Ising model on the compressed body-centred tetragonal lattice, with J₁, J₂, J₃, Y and h

The infinite compressed body-centred tetragonal lattice consists of the integer points (x, y, z) with all three coordinates even or all odd, with metric R² = 2x² + 2y² + z². Each site has a spin σ = ±1, and H = Σ J σᵢσⱼ + Σ Y σᵢσⱼσₖσₗ − Σ h σᵢ, counting each pair once, with couplings labelled by symmetry class. Y acts on every image of the tetrahedron (1,1,−1), (0,0,0), (2,0,0), (1,1,1) (4 per site).

class | R² | example | pairs per site
1 | 4 | (0,0,0) to (0,0,2) | 1
2 | 5 | (0,0,0) to (1,1,1) | 4
3 | 8 | (0,0,0) to (2,0,0) | 2

Bound the ground-state energy per site, E₀, for (J₁, J₂, J₃, Y, h) = (3, −1, 1, 1, 4), (−6, 1, 3, −1, 6) and (4, 3, −1, −1, 2).

With spatial averages M = ⟨σ⟩, C = ⟨σᵢσⱼ⟩ and U = ⟨σᵢσⱼσₖσₗ⟩, the energy per site is E = J₁C₁ + 4J₂C₂ + 2J₃C₃ + 4YU − hM. An inequality that holds in every state of a small cluster can be averaged over all the cluster's symmetry images. That makes it a linear constraint on these moments in any configuration, periodic or not. Below, a, b, c, … are the values on a cluster's sites, in order, and brackets give the classes of their pairs. Each step adds a constraint that the last optimum violates, and minimizes E again. The steps were picked from a wider search, with the final certificate known.

For (3, −1, 1, 1, 4), E = −4M + 3C₁ − 4C₂ + 2C₃ + 4U. Term by term, E ≥ −17 at the moments (M, C₁, C₂, C₃, U) = (1, −1, 1, −1, −1).
On the pair a (0,0,0), b (0,0,2) [in class 1], L₁ = ⟨(1−a)(1−b)⟩ = 1 − 2M + C₁ ≥ 0. It was −2 at the last optimum; now linear programming gives E ≥ −13 at (0, −1, 1, −1, −1).
On the triangle a (0,0,0), b (1,1,1), c (0,0,2) [ac in class 1; ab, bc in 2], ⟨(a−b+c)²⟩ = 3 + 2C₁ − 4C₂ ≥ 1, as the sum is odd, so L₂ = 1 + C₁ − 2C₂ ≥ 0. It was −2; now E ≥ −11 at (1, 1, 1, −1, −1).
On (0,0,0), (2,0,0) [in class 3], L₃ = ⟨(1−a)(1−b)⟩ = 1 − 2M + C₃ ≥ 0. It was −2; now E ≥ −9 at (0, −1, 0, −1, −1).
On the tetrahedron a (1,1,−1), b (0,0,0), c (2,0,0), d (1,1,1) [ad in 1; ab, ac, bd, cd in 2; bc in 3; abcd in U], ⟨(1−a)(1+b)(1+c)(1−d) + (1+a)(1−b)(1−c)(1+d)⟩ = 2 + 2C₁ − 8C₂ + 2C₃ + 2U, so L₄ = 1 + C₁ − 4C₂ + C₃ + U ≥ 0. It was −2; now E ≥ −7 at (0, −1, −1/2, −1, −1).
On the tetrahedron a (1,1,−1), b (0,0,0), c (2,0,0), d (1,1,1) [ad in 1; ab, ac, bd, cd in 2; bc in 3], ⟨(a+b+c+d−1)²⟩ = 5 − 8M + 2C₁ + 8C₂ + 2C₃ ≥ 1, so L₅ = 2 − 4M + C₁ + 4C₂ + C₃ ≥ 0. It was −2; now E ≥ −6 at (1/2, 0, 0, 0, −1).
The certificate is E + 6 = L₁ + (3/2)L₄ + (1/2)L₅ + (5/2)(1 + U), in which no term is negative. From above, a search of periodic cells suggests σ = −1 only where x + y + z ≡ 0 mod 4 (4-site cell). Per cell 2 of 4, 8 of 16 and 4 of 8 pairs are antiparallel, which matches the optimum, so E₀ = −6.
Relative to the ordering energy (a uniformly random configuration’s energy minus this one’s), 6, the gap went 183%, 117%, 83%, 50%, 17%, 0, and dropping one constraint reopens it to 17% (L₁), 50% (L₄) or 17% (L₅). The simpler choice of σ = −1 only where x − y ≡ 0 mod 4 (2-site cell) has moments (0, 1, 0, −1, −1), so the certificate's nonzero terms are L₁ = 2 and L₅ = 2, and it lies 2 + (1/2)·2 = 3 above the lower bound.

For (−6, 1, 3, −1, 6), E = −6M − 6C₁ + 4C₂ + 6C₃ − 4U. With L₁ to L₅, E ≥ −18 at (0, 1, −1/2, −1, 1).
On (0,0,0), (2,0,0), (1,1,1) [ac, bc in 2; ab in 3], (a+b+c)² ≥ 1 gives L₆ = 1 + 2C₂ + C₃ ≥ 0. It was −1; now E ≥ −16 at (0, 1, 0, −1, 1).
On the tetrahedron a (1,1,−1), b (0,0,0), c (2,0,0), d (1,1,1), add these lines, whose means follow the arrows:
  −ad → −C₁
  bc → C₃
  −abcd → −U
Over 2⁴ states the least sum is −1, so L₇ = 1 − C₁ + C₃ − U ≥ 0. It was −2; now E ≥ −10 at (1, 1, 0, 1, 1).
On (0,0,0), (1,1,1) [in class 2], L₈ = ⟨(1−a)(1−b)⟩ = 1 − 2M + C₂ ≥ 0. It was −1, but (1/3, 1, −1/3, −1/3, −1/3) still reaches −10.
On the tetrahedron a (0,0,0), b (2,0,0), c (1,−1,1), d (1,1,1) [ac, ad, bc, bd in 2; ab, cd in 3], ⟨(a+b+c+d−1)²⟩ = 5 − 8M + 8C₂ + 4C₃ ≥ 1, so L₉ = 1 − 2M + 2C₂ + C₃ ≥ 0. It was −2/3; now E ≥ −9 at (1/2, 1, 0, 0, 0).
The certificate is E + 9 = (1/2)L₃ + 4L₇ + L₈ + (3/2)L₉ + 2(1 − C₁). Take σ = −1 only at (0,0,0), with periods (0,0,2), (2,2,0), (2,−2,0) (4-site cell). Per cell 0 of 4, 8 of 16 and 4 of 8 pairs are antiparallel, which matches the optimum, so E₀ = −9.
Relative to the ordering energy, 9, the gap went 100%, 78%, 11%, 11%, 0, and dropping one constraint reopens it to 3.7% (L₃), 78% (L₇), 11% (L₈) or 11% (L₉). As C₃ = (1/2)L₃ − L₈ + (1/2)L₉, any configuration within ε of E₀ has −ε ≤ C₃ ≤ ε.

For (4, 3, −1, −1, 2), E = −2M + 4C₁ + 12C₂ − 2C₃ − 4U. With L₁ to L₉, E ≥ −21 at (−1/2, −1, −1, 1, 1).
On the sites of L₂, (a+b+c)² ≥ 1 gives L₁₀ = 1 + C₁ + 2C₂ ≥ 0. It was −2; now E ≥ −14 at (0, 1, −1, 1, 1).
The certificate is E + 14 = L₈ + 4L₁₀ + 3(1 + C₂) + 2(1 − C₃) + 4(1 − U). Take σ = −1 only where x ≡ 0 mod 2 (2-site cell). Per cell 0 of 2, 8 of 8 and 0 of 4 pairs are antiparallel, which matches the optimum, so E₀ = −14.
Relative to the ordering energy, 14, the gap went 50%, 0, and dropping one constraint reopens it to 50% (L₁₀). Dropping just L₈ costs nothing. For general couplings the multipliers are h/2 on L₈, J₁ on L₁₀, (8J₂ − 4J₁ − h)/2 on (1 + C₂), −2J₃ on (1 − C₃) and −4Y on (1 − U). Varying J₂ alone, the proof holds for J₂ ≥ 9/4.

The searches whose results were kept took 1 s.